A lower bound worked in full for the phenoxyl radical (C₆H₅O) with C2–H1 at 1.8 Å, (3e, 3o)

The model geometry is planar C2v, with these bond lengths in Å: C1–O 1.24; C1–C2, C1–C6 1.45; C2–C3, C5–C6 1.37; C3–C4, C4–C5 1.40; C2–H1, C6–H5 1.08; C3–H2, C5–H4 1.08; C4–H3 1.08. Angles: C6–C1–C2 116°, C3–C2–C1 121°, H1–C2–C1 117°, H2–C3–C2 120°. From there C2–H1 is set to 1.8 Å, the pieces moving rigidly. H is the Coulomb Hamiltonian of 3 electrons in the 3 natural orbitals of a ²A″ CASSCF/6-31G solution, with 23 inner orbitals (20 a′, 3 a″) kept full.

Orbitals (Cs labels; main atomic weights):
1 (a′): σ(C2–H1); H1 1s 48%, C2 2p 40%
2 (a″): mixed π; O 2p 68%, C2 2p 10%
3 (a′): σ*(C2–H1); H1 1s 52%, C2 2p 34%

With E_pq = Σ_σ a†_pσ a_qσ, and leaving out the constant energy of the nuclei and inner orbitals, H = Σ h_pq E_pq + ½ Σ (pq|rs)(E_pq E_rs − δ_qr E_ps). The integrals below, rounded to whole millihartrees (mEh), define this finite model, whose lower bounds say nothing about the continuum. Those not related to them by permutation symmetry are zero.
h₁₁ = −1157, h₂₂ = −849, h₃₃ = −882, h₁₃ = −33
(11|11) = 500, (22|22) = 506, (33|33) = 531, (11|22) = 210, (11|33) = 501, (22|33) = 209
(12|12) = 2, (13|13) = 171, (23|23) = 3
(11|13) = −3, (12|23) = 2, (13|22) = 35, (13|33) = −7

Enclose its lowest doublet energy E by a trial state and a certificate short enough to check.

Energy bounds are rounded outwards (lower ones down, upper ones up), and floors on eigenvalues and the certificate's constant are rounded down. Gaps come from the printed energies.

The determinant Φ with occupations |210⟩ has E₀ = 2h₁₁ + h₂₂ + (11|11) + 2(11|22) − (12|12) = −2245. These orthogonal functions have its spin:
E₃₁²Φ/2, with coupling to Φ (13|13) = 171, lies −2h₁₁ + 2h₃₃ − (11|11) + (33|33) − 2(11|22) + 2(22|33) + (12|12) − (23|23) = 578 above it
On Φ and these, H − E₀ has the lower triangle [0; 171, 578]. The coefficients 1, −0.27 give E ≤ −2245 − 50.2038/1.0729 ≤ −2291.79. Full CI, which is numerically exact, gives E ≤ −2291.859, so the correlation energy E₀ − E is 46.859 mEh.

On 3 electrons, H is a sum over pairs of K = (h + h′)/2 + v, where h and h′ act on the pair's two electrons and v is their repulsion. A doublet has on average 1.5 singlet and 1.5 triplet pairs. Each costs at least K's lowest eigenvalue for its spin (the D condition). The normalized pair 11 has 2×(−1157)/2 + 500 = −657.0, and 12 has (−1157 − 849)/2 + 210 ± 2. Here are K's blocks, as rounded lower triangles, each with a floor on its eigenvalues that was proved by exact elimination.
Singlet 11, 13, 22, 33: [−657.0; −27.6, −347.5; 2.0, 2.8, −343.0; 171.0, −33.2, 3.0, −351.0] ≥ −733.9
Singlet 12, 23: [−791.0; 20.5, −653.5] ≥ −794.0
Triplet 12, 23: [−795.0; −16.5, −659.5] ≥ −797.0
Triplet 13: −689.5
So E ≥ −1.5×794.0 − 1.5×797.0 = −2386.5, a gap of 202% of the correlation energy.

Holes give the Q condition. The full shell has the Fock elements F₁₁ = −1157 + 500 + 2×210 − 2 + 2×501 − 171 = 592, F₂₂ = −849 + 506 + 2×210 − 2 + 2×209 − 3 = 490, F₃₃ = −882 + 531 + 2×501 − 171 + 2×209 − 3 = 895 and F₁₃ = 25, and the energy tr(h + F) = −911. Its 3 holes have −F for h and the same repulsion, and form 1.5 singlet and 1.5 triplet pairs.
Singlet 11, 13, 22, 33: [−92.0; −21.9, −71.5; 2.0, 2.8, 16.0; 171.0, −27.6, 3.0, −364.0] ≥ −447.2
Singlet 12, 23: [−329.0; 24.5, −480.5] ≥ −484.4
Triplet 12, 23: [−333.0; −20.5, −486.5] ≥ −489.2
Triplet 13: −413.5
So E ≥ −911 − 1.5×484.4 − 1.5×489.2 = −2371.4, a gap of 170%.

Subtracting squares first does better. Let γ_pq = ⟨E_pq⟩ and Γ_pq,rs = Σ_στ ⟨a†_pσ a†_qτ a_sτ a_rσ⟩ = Γ_qp,sr = Γ_rs,pq in a real state, so that ⟨H⟩ = Σ h_pq γ_pq + ½ Σ (pr|qs) Γ_pq,rs. ‖B‖² is ⟨B†B⟩ summed over any spin components, and σ_pq = a†_p σ a_q with Pauli's matrices.
s₁ = ‖−E₂₂ − 0.14E₁₃ − 0.04E₃₁ + 1‖² = 1 + 0.0016γ₁₁ − γ₂₂ + 0.0196γ₃₃ − 0.36γ₁₃ + 0.0212Γ₁₃,₃₁ + Γ₂₂,₂₂ + 0.0112Γ₁₁,₃₃ + 0.36Γ₁₂,₃₂
s₂ = ‖E₁₃ + 0.27E₃₁ − 0.07E₂₂ + 0.07‖² = 0.0049 + 0.0729γ₁₁ − 0.0049γ₂₂ + γ₃₃ + 0.1778γ₁₃ + 1.0729Γ₁₃,₃₁ + 0.0049Γ₂₂,₂₂ + 0.54Γ₁₁,₃₃ − 0.1778Γ₁₂,₃₂
s₃ = ‖σ₁₃ − 0.27σ₃₁ − 0.02σ₂₂‖² = 0.2187γ₁₁ + 0.0012γ₂₂ + 3γ₃₃ − 2.1458Γ₁₃,₁₃ − 1.0729Γ₁₃,₃₁ − 0.0012Γ₂₂,₂₂ + 1.62Γ₁₁,₃₃ + 0.0584Γ₁₂,₂₃ + 0.0292Γ₁₂,₃₂

In ⟨H⟩ − 237.7s₁ − 88.3s₂ − 66.5s₃, these coefficients change:
constant: −237.7 − 0.0049×88.3 ≥ −238.14
γ₁₁: −1157 − 0.0016×237.7 − 0.0729×88.3 − 0.2187×66.5 ≈ −1178.36
γ₂₂: −849 + 237.7 + 0.0049×88.3 − 0.0012×66.5 ≈ −610.95
γ₃₃: −882 − 0.0196×237.7 − 88.3 − 3×66.5 ≈ −1174.46
γ₁₃: −66 + 0.36×237.7 − 0.1778×88.3 ≈ 3.87
Γ₁₃,₁₃: 501 + 2.1458×66.5 ≈ 643.7
Γ₁₃,₃₁: 171 − 0.0212×237.7 − 1.0729×88.3 + 1.0729×66.5 ≈ 142.57
Γ₂₂,₂₂: 253 − 237.7 − 0.0049×88.3 + 0.0012×66.5 ≈ 14.95
Γ₁₁,₃₃: 171 − 0.0112×237.7 − 0.54×88.3 − 1.62×66.5 ≈ 12.93
Γ₁₂,₂₃: 4 − 0.0584×66.5 ≈ 0.12
Γ₁₂,₃₂: 70 − 0.36×237.7 + 0.1778×88.3 − 0.0292×66.5 ≈ −1.81
Sharing each, unrounded, among its equal moments gives new integrals, and a new K.
Singlet 11, 13, 22, 33: [−678.36; −2.87, −390.14; 2.00, 2.83, −581.05; 12.93, −8.53, 3.00, −643.46] ≥ −682.64
Singlet 12, 23: [−682.65; 0.12, −680.70] ≥ −682.67
Triplet 12, 23: [−686.65; 0.00, −686.70] ≥ −686.71
Triplet 13: at least −675.29
So E ≥ −238.14 − 1.5×682.67 − 1.5×686.71 = −2292.21, a gap of 0.75%, and with the short trial state −2292.21 ≤ E ≤ −2291.79.

What each square buys, with the weights optimized afresh each time:
square | E ≥ with those up to it | E ≥ with all but it
s₁ | −2322.0 | −2386.5
s₂ | −2305.1 | −2307.1
s₃ | −2292.1 | −2305.1

A semidefinite program over all squares of aa, a†a† and a†a (DQG) certifies −2291.881 (a gap of 0.047%, in 0.02 s). Adding T1 and T2′, the sums of two squares of cubic operators whose three-electron terms cancel, gives −2291.860 (exact but for rounding).